Quantum bond vibrations in an acyclic C₁₃H₁₅⁻ skeleton

In a Su–Schrieffer–Heeger model without Coulomb terms, 14 π electrons in all, each of spin ½, move on 13 carbon atoms, bonded along 1–2–3–4–5–6–7–8, 4–12–13, 5–11, 6–10, 7–9. The one-electron matrix h has −t on each of the 12 bonds, and each t is the coordinate of its own untruncated oscillator, with the potential (t − 1)²/κ and the quantum ω. In units of an unstrained bond's hopping, κ = 0.4 and ω = 0.1. Enclose the ground energy E, counted from the free oscillators' zero-point energy.

Bounds are rounded outwards (lower ones down, upper ones up), and both terms of a bond's energy are rounded so as to lower it. The tables' gaps come from the printed numbers.

At t = 1, det(x + h) = x(x¹² − 12x¹⁰ + 51x⁸ − 95x⁶ + 78x⁴ − 24x² + 2). The occupied Hückel levels are −2.257, −1.825, −1.335, −1.122, −0.635, −0.361, 0, which give −15.070. A Lewis structure that doubles 1–2, 3–4, 5–11, 6–10, 7–9, 12–13, at t = 1.4, gives E ≤ −6·2.4 = −14.4.

At any geometry the electrons' energy is at least −tr|X| + μ, with X = h − μ, and tr|X| ≤ tr(A + XA⁻¹X)/2 for every matrix A > 0. That is quadratic in the t's, so H lies above a set of softened harmonic oscillators. For μ = 0 and a diagonal A, each atom adds −A/2. A bond gains −ct², with c the mean of 1/A on its two atoms, and its ground energy is −c/(1 − κc) + (ω/2)(√(1 − κc) − 1).
A = 1.8, as in McClelland's bound, gives E ≥ −13·0.9 − 12(0.7143 + 0.006) = −20.3436. Better, take A = 1.3 on the six atoms with one bond, 1.8 on the three atoms with two bonds and 2.2 on the four atoms with three bonds:
two bonds of type 1–2: c = 155/234, 1 − κc = 86/117, energy −0.9012 − 0.0072
four bonds of type 1–3: c = 175/286, 1 − κc = 108/143, energy −0.8102 − 0.0066
one bond of type 2–2: c = 5/9, 1 − κc = 7/9, energy −0.7143 − 0.006
two bonds of type 2–3: c = 50/99, 1 − κc = 79/99, energy −0.633 − 0.0054
three bonds of type 3–3: c = 5/11, 1 − κc = 9/11, energy −0.5556 − 0.0048
So E ≥ −(6·1.3 + 3·1.8 + 4·2.2)/2 − 2·0.9084 − 4·0.8168 − 1·0.7203 − 2·0.6384 − 3·0.5604 = −19.7623.

From above, relaxing the bonds to t = 1 + κp, with p the bond order, moves the levels to −2.74, −2.27, −1.70, −1.49, −0.91, −0.55, 0, at an elastic cost of 2.135. From the unrounded levels, that determinant gives E ≤ −17.174, and mixing in states with one phonon and one electron–hole pair gives E ≤ −17.197 (30 ms). The unrounded levels' HOMO–LUMO gap goes from 0.361 to 0.552. The tables give upper minus lower bound relative to the upper bound's gain over Hückel, here 2.127. The choice A = |X|, with μ at the Fermi level, makes the inequality exact at one geometry. At the relaxed one its diagonal is 1.21, 1.74, 1.54, 1.88, 1.96, 1.94, 2.06, 0.99, 0.99, 1.19, 1.15, 1.70, 1.25. The first two rows are worked above, and each later bound is a separate certificate with a full matrix A.
A | E ≥ | gap
a number | −20.3436 | 148%
by number of bonds | −19.7623 | 121%
|X| with every t ≈ 1.25 | −17.542 | 16%
|X| at the relaxed geometry | −17.315 | 5.5%
optimized (40 ms) | −17.310 | 5.3%

At the relaxed geometry the comparison potential touches the true one and is convex, so for classical nuclei that geometry is the global minimum (to 10⁻⁶ in energy). The optimized A leaves frequencies of 0.48, 0.68, 0.71, 0.73, 0.77, 0.78, 0.84, 0.85, 0.87, 0.88, 0.89, 0.90 times ω. Against the determinant it loses 0.136, 3.2% of that in the potential's minimum and 96.8% in zero-point energy, while the phonon admixture gains 0.023. Uncertified:
bonds | Hückel p | relaxed t | mean t in the lower bound
1–2 | 0.86 | 1.36 | 1.35
2–3 | 0.51 | 1.18 | 1.18
3–4 | 0.72 | 1.31 | 1.30
4–5 | 0.40 | 1.15 | 1.15
4–12 | 0.44 | 1.16 | 1.16
5–6 | 0.38 | 1.14 | 1.14
5–11 | 0.82 | 1.34 | 1.34
6–7 | 0.35 | 1.13 | 1.13
6–10 | 0.85 | 1.35 | 1.35
7–8, 7–9 | 0.66 | 1.27 | 1.27
12–13 | 0.89 | 1.37 | 1.36

one change | range of relaxed t | E ≥, relaxed A | E ≥, optimized A | E ≤ | gap
ω = 0.03 | as above | −17.217 | −17.217 | −17.181 | 1.7%
ω = 0.3 | as above | −17.595 | −17.559 | −17.237 | 15%
ω = 0.5 | as above | −17.875 | −17.791 | −17.271 | 24%
ω = 1 | as above | −18.575 | −18.327 | −17.338 | 44%
κ = 0.1 | 1.03 to 1.09 | −15.630 | −15.629 | −15.597 | 6.1%
κ = 0.2 | 1.07 to 1.18 | −16.190 | −16.189 | −16.127 | 5.9%
κ = 0.3 | 1.10 to 1.27 | −16.752 | −16.749 | −16.660 | 5.6%
κ = 1.2 | 1.31 to 2.14 | unstable | −21.875 | −21.587 | 4.4%
κ = 1.5 | 1.36 to 2.43 | unstable | −23.627 | −23.271 | 4.3%